Ground-state energy in 6 dimensions of matter with the Gaussian core exp(−4r²)

Identical classical particles lie in 6 dimensions at mean density 1, with the pair energy v(r) = exp(−4r²). Bound e₀, the infimum of the energy per particle e over all periodic configurations, with any cell and any number of particles in it.

Bounds are rounded outwards (lower ones down, upper ones up). Gaps come from the printed bounds.

Write v = s + w with s ≥ 0 and ŵ ≥ 0. This Gaussian has v̂(0) = (π/4)³ = 0.4845, less than v(0) = 1, so take s = v and w = 0. Poisson summation gives
e = b + ½ Σ n s(r) + ½ Σ m ŵ(k),
where n is the mean number of partners at distance r, m ≥ 0 is the Bragg intensity at |k| > 0 (1 for each reciprocal vector of a lattice), and transforms use exp(−2πik·x). Both sums are nonnegative, as in Onsager's argument, so e₀ ≥ b = [ŵ(0) − w(0)]/2 = 0.

The lowest six of 8 crystals, with the nonzero sum taken over all shells and its tail bounded:
crystal | first two r (n) | ½ Σ n s | first two k (m) | e, at most
E₆ | 1.29 (72), 1.825 (270) | 0.04628 | 1.265 (54), 1.55 (72) | 0.04628
E₆* | 1.265 (54), 1.55 (72) | 0.047083 | 1.29 (72), 1.825 (270) | 0.04709
D₆⁺ | 1.225 (32), 1.414 (60) | 0.04982 | 1.225 (32), 1.414 (60) | 0.04982
D₆ | 1.26 (60), 1.782 (252) | 0.05281 | 1.122 (12), 1.375 (64) | 0.05281
D₆* | 1.122 (12), 1.375 (64) | 0.056815 | 1.26 (60), 1.782 (252) | 0.05682
A₆ | 1.203 (42), 1.701 (210) | 0.065592 | 1.089 (14), 1.406 (42) | 0.06560

The sums can't both be small. For any radial Schwartz function g, Σ n g(r) − Σ m ĝ(k) = ĝ(0) − g(0), so g ≤ s and ĝ ≥ −ŵ give Cohn and Kumar's bound e₀ ≥ b + [ĝ(0) − g(0)]/2. One shell, the same in r and k, satisfies this identity for every cubic in x = πr² times e⁻ˣ if 2x² − 15x + 20 = 0 and n = m = eˣ/((2/3)x − 1). The larger root is x = 5.766, so r = 1.3547 and n = 112.2. A cubic can thus gain at most (112.2/2)(0.0006484 + 0), which rounds up to 0.0364. With x = πr² and y = πk², the transform takes x, x², x³ times e⁻ˣ to 3 − y, 12 − 8y + y², 60 − 60y + 15y² − y³ times e⁻ʸ. So
g = (0.1055 + 0.01617x + 0.01327x² − 0.002263x³) e⁻ˣ has
ĝ = (0.17747 + 0.01345y − 0.020675y² + 0.002263y³) e⁻ʸ.
Interval arithmetic proves both inequalities for this pair, which gains 0.035985: e₀ ≥ 0.035.

Optimized polynomials, verified in the same way. Gaps are relative to the upper bound. The shells (uncertified) are the first with a weight over 0.001 in the relaxed optimum, the cheapest n, m ≥ 0 that obey Poisson's formula to that degree. No configuration need have them.
degree | r (n) | k (m) | lower bound | gap | seconds
3 | 1.355 (112) | 1.355 (112) | 0.03638 | 21% | 0.06
7 | 1.321 (89), 2 (670) | 1.321 (89), 2 (670) | 0.04142 | 11% | 0.06
11 | 1.317 (86.1), 1.957 (518) | 1.316 (86.1), 1.957 (518) | 0.04208 | 9.1% | 0.06
19 | 1.315 (85.3), 1.943 (470) | 1.315 (85.3), 1.943 (470) | 0.04226 | 8.7% | 0.1
31 | 1.315 (85.3), 1.942 (467) | 1.315 (85.3), 1.942 (467) | 0.04227 | 8.7% | 0.2
So 0.04227 ≤ e₀ ≤ 0.04628.

On the E₆ crystal, the slack n (s − g)/2 or m (ŵ + ĝ)/2 of the last g is shared as 7.6% at r = 1.29, 14.6% at r = 1.825, 3.1% at r = 2.235, 17.5% at k = 1.265, 52.6% at k = 1.55, 1.6% at k = 2.001 and 3.0% farther out.

With the g of degree 31, Σ n (s − g) is at most twice the gap of 0.00401 in any configuration at least as good as the best crystal here. For r ≤ 1.05, s − g ≥ 0.0042, so a particle averages at most 2.0 partners there, where an ideal gas has 6.9.